Weighted clusters for the spin-1/2 Heisenberg model in a field on a bond-depleted face-centred cubic lattice, J = (0.5, 1, 0.8, 0.3), h = 2.5

Spins 1/2 sit on an infinite face-centred cubic lattice with 1/9 of its bonds removed. Its 3D cell has three sites (A, B1, B2), and B1(−1,0,0) is B1 shifted by (−1,0,0) cells. Each cell's 16 bonds form four symmetry classes:
class 1, J₁ = 0.5: A–B1, A–B1(−1,0,0), A–B1(0,−1,0), A–B1(−1,−1,0), A–B2, A–B2(1,0,0), A–B2(0,−1,0), A–B2(1,−1,0) (making sheets)
class 2, J₂ = 1: B1–B2(0,0,−1), B1–B2(1,0,−1), B1–B2(0,−1,−1), B1–B2(1,−1,−1) (making sheets)
class 3, J₃ = 0.8: A–A(1,0,0), A–A(0,1,0) (making sheets)
class 4, J₄ = 0.3: B1–B1(0,1,0), B2–B2(1,0,0) (making chains)
H = Σ J Sᵢ·Sⱼ − h Σ Sᶻᵢ counts each bond once, with h = 2.5 and ħ = 1. Bound the ground-state energy per site, e.

Bounds are rounded outwards (lower ones down, upper ones up), and the levels in the term-by-term sum down. Unless stated otherwise, gaps and percentages come from the printed numbers.

Let c₁, c₂, c₃, c₄ be the means of ⟨S·S⟩ over each class and m(A), m(B) those of ⟨Sᶻ⟩ over each letter's sites. Then e = (4/3)c₁ + (4/3)c₂ + (8/15)c₃ + 0.2 c₄ − (5/6)m(A) − (5/3)m(B). Let each bond take the field (25/72)|J| from an A site and (25/66)|J| from a B site. One bond splits by its total Sᶻ, with levels −0.125 ± √(0.25² + (25/3168)²), −179/3168, 971/3168 in class 1; −0.75, 0.25, −17/132, 83/132 in class 2; −0.6, 0.2, −7/90, 43/90 in class 3; −0.225, 0.075, −17/440, 83/440 in class 4. Term by term, e ≥ −(8/3) × 0.3752 − (4/3) × 0.75 − (2/3) × 0.6 − (2/3) × 0.225 > −2.5506.

Any state bounds e from above. These repeat a unit along the given cell vectors, perhaps with commuting or disjoint gates on top, so that interval arithmetic can evaluate them on the infinite lattice.
optimized unit | repeated by | e ≤
twelve unentangled spins | (1,1,2) (1,1,0) (1,−1,0) | −0.8066
twelve spins with 64 commuting gates exp(−iθSᶻSᶻ), one a bond, in local axes | (1,1,2) (1,1,0) (1,−1,0) | −0.8793
one 12-site cluster | (1,1,2) (1,1,0) (1,−1,0) | −0.8433
one 12-site cluster joined by two 4-site and two 2-site gates | (1,1,2) (1,1,0) (1,−1,0) | −0.8740

For Anderson's cluster bound, spread one cell's total couplings, 4 for c₁, 4 for c₂, 1.6 for c₃, 0.6 for c₄, −2.5 for m(A) and −5 for m(B), over the matching terms in a cluster, to make an operator W. Averaged over its symmetry copies, ⟨W⟩ = 3e in the ground state, so e ≥ λ/3 for its lowest eigenvalue λ. The weights can be tuned, and other terms added with weights that cancel over equivalent places, since neither changes that average. These are five of 38 clusters tried with tuned weights, each the best trade-off of bound and simplicity in its size range, except IV, picked as a weaker contrast:
I, a class-4 bond with five of its 14 neighbours: B1, B1(0,1,0), A(0,1,0), A(1,1,0), B2(0,0,−1), B2(1,0,−1), A
II, B1 with eight of its ten neighbours: B1, A, A(1,0,0), A(0,1,0), A(1,1,0), B2(0,0,−1), B2(1,0,−1), B2(0,−1,−1), B2(1,−1,−1)
III, B1 with its ten neighbours and one further site: B1, A, A(1,0,0), A(0,1,0), A(1,1,0), B2(1,0,0), B1(0,1,0), B1(0,−1,0), B2(0,0,−1), B2(1,0,−1), B2(0,−1,−1), B2(1,−1,−1)
IV, a class-2 square with four of its 20 neighbours and four further sites: B1, B2(0,0,−1), B1(−1,0,0), B2(0,−1,−1), A, A(0,1,0), A(0,0,−1), A(−1,0,−1), B2, B2(1,0,0), B1(−1,0,−1), B1(−1,−1,−1)
V, B1 with its ten neighbours and three further sites: B1, A, A(1,0,0), A(0,1,0), A(1,1,0), B2(1,0,0), B1(0,1,0), B1(0,−1,0), B1(1,0,0), B1(−1,0,0), B2(0,0,−1), B2(1,0,−1), B2(0,−1,−1), B2(1,−1,−1)

The table has certified lower bounds on e, with the number of free weights in brackets. The gap is from a row's best bound to the best trial state's energy, relative to that energy's magnitude, 0.8793.
cluster | sites | bonds by class | equal weights | tuned weights | added pair terms | added three-site terms | gap | seconds
I | 7 | 5+4+2+2 | −1.2424 | −1.0876 (14) | −1.0766 (36) | −1.0698 (94) | 22% | 1
II | 9 | 4+4+4+2 | −1.5743 | −0.9909 (2) | −0.9909 (4) | −0.9909 (5) | 13% | 1
III | 12 | 12+8+4+4 | −1.1593 | −0.9794 (8) | −0.9753 (18) | −0.9737 (48) | 11% | 6
IV | 12 | 16+4+2+2 | −1.4334 | −1.2167 (2) | −1.2167 (4) | −1.2167 (5) | 38% | 2
V | 14 | 16+12+4+4 | −1.0295 | −0.9712 (11) | −0.9659 (33) | not run | 9.8% | 16
On V, tuned weights close 39% of the gap from −1.0295 and added pair terms 3.5%. The 9 sites of II beat the 12 of IV by 0.2258.

Number the sites of V from 1 to 14. Each row's terms share its weight evenly.
for | terms | equal weight | mean in a ground state of that W | tuned weight
c₁ | 1–2, 1–3, 1–4, 1–5 | 1 | −0.127 | 2.87
c₁ | 2–6, 3–6, 4–6, 5–6 | 1 | 0.052 | 0.49
c₁ | 2–8, 3–8, 4–7, 5–7 | 1 | −0.060 | 0.31
c₁ | 2–10, 3–9, 4–10, 5–9 | 1 | −0.090 | 0.33
c₂ | 1–11, 1–12, 1–13, 1–14 | 4/3 | −0.319 | 3.19
c₂ | 7–11, 7–12, 8–13, 8–14 | 4/3 | −0.171 | 0.48
c₂ | 9–12, 9–14, 10–11, 10–13 | 4/3 | −0.258 | 0.33
c₃ | 2–3, 4–5 | 0.8 | −0.240 | 0.82
c₃ | 2–4, 3–5 | 0.8 | −0.239 | 0.78
c₄ | 1–7, 1–8 | 0.3 | 0.148 | −0.04
c₄ | 11–12, 13–14 | 0.3 | 0.216 | 0.64
m(A) | 2, 3, 4, 5 | −2.5 | 0.185 | −2.5
m(B) | 1 | −0.5 | −0.100 | −2.55
m(B) | 6 | −0.5 | 0.464 | −0.13
m(B) | 7, 8 | −1 | 0.267 | −0.3
m(B) | 9, 10 | −1 | 0.172 | −0.24
m(B) | 11, 12, 13, 14 | −2 | 0.255 | −1.78
Equal weights let m(B) be −0.100 on site 1 but 0.464 on the equivalent site 6. Tuning gives these two terms the weights −2.6 and −0.13, and both means become 0.187 in a mixture of the tuned W's lowest states. For total Sᶻ = 1, 2, 3, 4, 5, W's lowest levels are −2.8781, −2.9135, −2.9138, −2.8565, −2.7187, and no other sector goes below the least of them. With these rounded weights, interval Cholesky factorization proves W ≥ −2.9138, so e ≥ −0.9713. The table's −0.9712 comes from a separate certificate, with the weights tuned to seven decimals.

That optimum still tells apart operators that the lattice makes equivalent. Added terms equalize the sets (a), (b) and (c) in turn, each the best of up to four tried, using four of the 22 further free weights.
set | added terms | mean just before its turn | weight
(a) | SˣSˣ + SʸSʸ on 1–9, 1–10 | 0.165 | −0.2
(a) | SˣSˣ + SʸSʸ on 11–13, 12–14 | 0.208 | 0.2
(b) | Sᶻ₁Sᶻ₇, Sᶻ₁Sᶻ₈ | 0.049 | 0.324
(b) | Sᶻ₁₁Sᶻ₁₂, Sᶻ₁₃Sᶻ₁₄ | 0.024 | −0.324
(c) | Sᶻ₁Sᶻ₁₁, Sᶻ₁Sᶻ₁₂, Sᶻ₁Sᶻ₁₃, Sᶻ₁Sᶻ₁₄ | −0.020 | −0.97
(c) | Sᶻ₇Sᶻ₁₁, Sᶻ₇Sᶻ₁₂, Sᶻ₈Sᶻ₁₃, Sᶻ₈Sᶻ₁₄ | −0.014 | 0.662
(c) | Sᶻ₉Sᶻ₁₂, Sᶻ₉Sᶻ₁₄, Sᶻ₁₀Sᶻ₁₁, Sᶻ₁₀Sᶻ₁₃ | −0.015 | 0.308
The 17 earlier weights are now 2.917, 0.481, 0.318, 0.284, 3.68, 0.151, 0.169, 0.789, 0.811, −0.048, 0.648, −2.5, −2.635, −0.127, −0.379, −0.259, −1.6. With this rounding, W ≥ −2.9013, so e ≥ −0.9671, a gain of 0.0042. With unrounded weights, the three steps bring 47%, 31% and 22% of the gain. The table's −0.9659 comes from a separate certificate, with all 33 free weights tuned to seven decimals.

The best lower bound is the table's entry for V with added pair terms, whose certificate isn't printed. So −0.9659 ≤ e ≤ −0.8793, which is 0.0727 to 0.1593 below the unentangled state's −0.8066. Diagonalizing 15 sites with periods (2,1,0) (1,2,1) (1,−2,0) gives an uncertified −0.7829, which the upper bound rules out for the infinite lattice.
uncertified mean | optimum of cluster V | best trial state | difference × coefficient in e
c₁ | −0.0749 | −0.0900 | −0.0201
c₂ | −0.2445 | −0.2251 | 0.0259
c₃ | −0.2556 | −0.0092 | 0.1314
c₄ | 0.2183 | 0.2320 | 0.0027
m(A) | 0.1578 | 0.2395 | −0.0681
m(B) | 0.1896 | 0.1807 | 0.0148
The last column adds up to 0.0866, which is cluster V's gap.

Retuning cluster III, without added terms, at other values of h gives these bounds, beside some of its uncertified means:
h | e ≥ | m(A) | m(B)
1 | −0.7871 | 0.09 | 0.07
1.5 | −0.8321 | 0.12 | 0.11
2 | −0.8968 | 0.15 | 0.15
3 | −1.0781 | 0.22 | 0.23
3.5 | −1.2000 | 0.25 | 0.25
4.5 | −1.5039 | 0.41 | 0.31
Used as a trial state at another h, the original ground state has energy e + (−(1/3)m(A) − (2/3)m(B))(h − 2.5), which can't be below that row's bound. Since e ≤ −0.8793, h = 4.5 gives (1/3)m(A) + (2/3)m(B) ≤ (−1.5039 + 0.8793)/(−2) ≤ 0.313 and h = 1 gives (1/3)m(A) + (2/3)m(B) ≥ (−0.7871 + 0.8793)/1.5 ≥ 0.061.